Power iteration with two-sided bounds for the transverse-field Ising model on a triangle with a tail

The bonds ⟨ij⟩ are 1–2, 1–3, 2–3, 3–4. With Pauli matrices, H = Σ J ZᵢZⱼ − Σ h Xᵢ. Enclose the lowest eigenvalue E₀ for
  (a) J = −1; h = 3 on site 3, 4 on site 4 and 2 elsewhere
  (b) J = 1; h = 3 on site 3, 4 on site 4 and 1 elsewhere
  (c) J = 1; h = 2

Bounds are rounded outwards (lower ones down, upper ones up). Percentages come from the rounded numbers as printed.

(a) No off-diagonal element is positive, so by Perron–Frobenius some ground state is nonnegative and has every symmetry. Up to the site permutation (1 2), and flipping all spins, the amplitudes (with their weights) are ψ₁ on ↑↑↑↑ (2), ψ₂ on ↓↑↑↑ (4), ψ₃ on ↑↑↓↑ (2), ψ₄ on ↑↑↑↓ (2), ψ₅ on ↓↓↑↑ (2), ψ₆ on ↓↑↓↑ (4). The weight w counts the configurations that share an amplitude. H is symmetric for the squared norm Σ wψ², and ⟨H⟩ = Σ wψ(Hψ)/Σ wψ². On the amplitudes, H acts as
  (Hψ)₁ = −4ψ₁ − 4ψ₂ − 3ψ₃ − 4ψ₄
  (Hψ)₂ = −2ψ₁ − 2ψ₅ − 7ψ₆
  (Hψ)₃ = −3ψ₁ + 2ψ₃ − 4ψ₅ − 4ψ₆
  (Hψ)₄ = −4ψ₁ − 2ψ₄ − 3ψ₅ − 4ψ₆
  (Hψ)₅ = −4ψ₂ − 4ψ₃ − 3ψ₄
  (Hψ)₆ = −7ψ₂ − 2ψ₃ − 2ψ₄ + 2ψ₆

For any positive ψ, E₀ lies between the least and the greatest ratio Hψ/ψ (Collatz–Wielandt), taken entry by entry. A well-chosen constant minus H amplifies the ground state. Apply 1 − H repeatedly, removing common factors. Each row gives valid bounds, rounded outwards, with the first entry that sets each, and the best are kept:
ψ | Hψ | least ratio | greatest ratio
(1, 1, 1, 1, 1, 1) | (−15, −11, −9, −13, −11, −9) | −15.0000 (ψ₁) | −9.0000 (ψ₃)
(8, 6, 5, 7, 6, 5) | (−99, −63, −58, −84, −65, −56) | −12.3750 (ψ₁) | −10.5000 (ψ₂)
(107, 69, 63, 91, 71, 61) | (−1257, −783, −723, −1067, −801, −669) | −11.7477 (ψ₁) | −10.9672 (ψ₆)
(682, 426, 393, 579, 436, 365) | (−7927, −4791, −4464, −6654, −5013, −4196) | −11.6232 (ψ₁) | −11.2464 (ψ₂)
The last ψ has ⟨H⟩ = −40687824/3548624 ≤ −11.4658.

Hence −11.6232 ≤ E₀ ≤ −11.4658, a gap of 2.1% of the trial energy's depth below the best unsymmetrized configuration (at −4). Numerically (uncertified) E₀ ≈ −11.4674, so the lower bound has 99% of the slack.

(b) Now
  (Hψ)₁ = 4ψ₁ − 2ψ₂ − 3ψ₃ − 4ψ₄
  (Hψ)₂ = −ψ₁ − ψ₅ − 7ψ₆
  (Hψ)₃ = −3ψ₁ − 2ψ₃ − 4ψ₅ − 2ψ₆
  (Hψ)₄ = −4ψ₁ + 2ψ₄ − 3ψ₅ − 2ψ₆
  (Hψ)₅ = −2ψ₂ − 4ψ₃ − 3ψ₄
  (Hψ)₆ = −7ψ₂ − ψ₃ − ψ₄ − 2ψ₆

Apply 3 − H repeatedly:
ψ | Hψ | least ratio | greatest ratio
(1, 1, 1, 1, 1, 1) | (−5, −9, −11, −7, −9, −11) | −11.0000 (ψ₃) | −5.0000 (ψ₁)
(4, 6, 7, 5, 6, 7) | (−37, −59, −64, −38, −55, −68) | −9.8334 (ψ₂) | −7.6000 (ψ₄)
(49, 77, 85, 53, 73, 89) | (−425, −745, −787, −487, −653, −855) | −9.6754 (ψ₂) | −8.6734 (ψ₁)
(286, 488, 521, 323, 436, 561) | (−2687, −4649, −4766, −2928, −4029, −5382) | −9.5936 (ψ₆) | −9.0650 (ψ₄)
The last ψ has ⟨H⟩ = −33059968/3506784 ≤ −9.4274.

Hence −9.5936 ≤ E₀ ≤ −9.4274, a gap of 2.2% of the trial energy's depth below the best unsymmetrized configuration (at −2). Numerically E₀ ≈ −9.4355, so the lower bound has 95% of the slack.

(c) Now
  (Hψ)₁ = 4ψ₁ − 4ψ₂ − 2ψ₃ − 2ψ₄
  (Hψ)₂ = −2ψ₁ − 2ψ₅ − 4ψ₆
  (Hψ)₃ = −2ψ₁ − 2ψ₃ − 2ψ₅ − 4ψ₆
  (Hψ)₄ = −2ψ₁ + 2ψ₄ − 2ψ₅ − 4ψ₆
  (Hψ)₅ = −4ψ₂ − 2ψ₃ − 2ψ₄
  (Hψ)₆ = −4ψ₂ − 2ψ₃ − 2ψ₄ − 2ψ₆

Apply 4 − H repeatedly:
ψ | Hψ | least ratio | greatest ratio
(1, 1, 1, 1, 1, 1) | (−4, −8, −10, −6, −8, −10) | −10.0000 (ψ₃) | −4.0000 (ψ₁)
(4, 6, 7, 5, 6, 7) | (−32, −48, −62, −38, −48, −62) | −8.8572 (ψ₃) | −7.6000 (ψ₄)
(24, 36, 45, 29, 36, 45) | (−196, −300, −390, −242, −292, −382) | −8.6667 (ψ₃) | −8.1111 (ψ₅)
(146, 222, 285, 179, 218, 281) | (−1232, −1852, −2422, −1494, −1816, −2378) | −8.4983 (ψ₃) | −8.3302 (ψ₅)
The last ψ has ⟨H⟩ = −7384360/877192 ≤ −8.4181.

Hence −8.4983 ≤ E₀ ≤ −8.4181, a gap of 1.2% of the trial energy's depth below the best unsymmetrized configuration (at −2). Numerically E₀ ≈ −8.4188, so the lower bound has over 99% of the slack.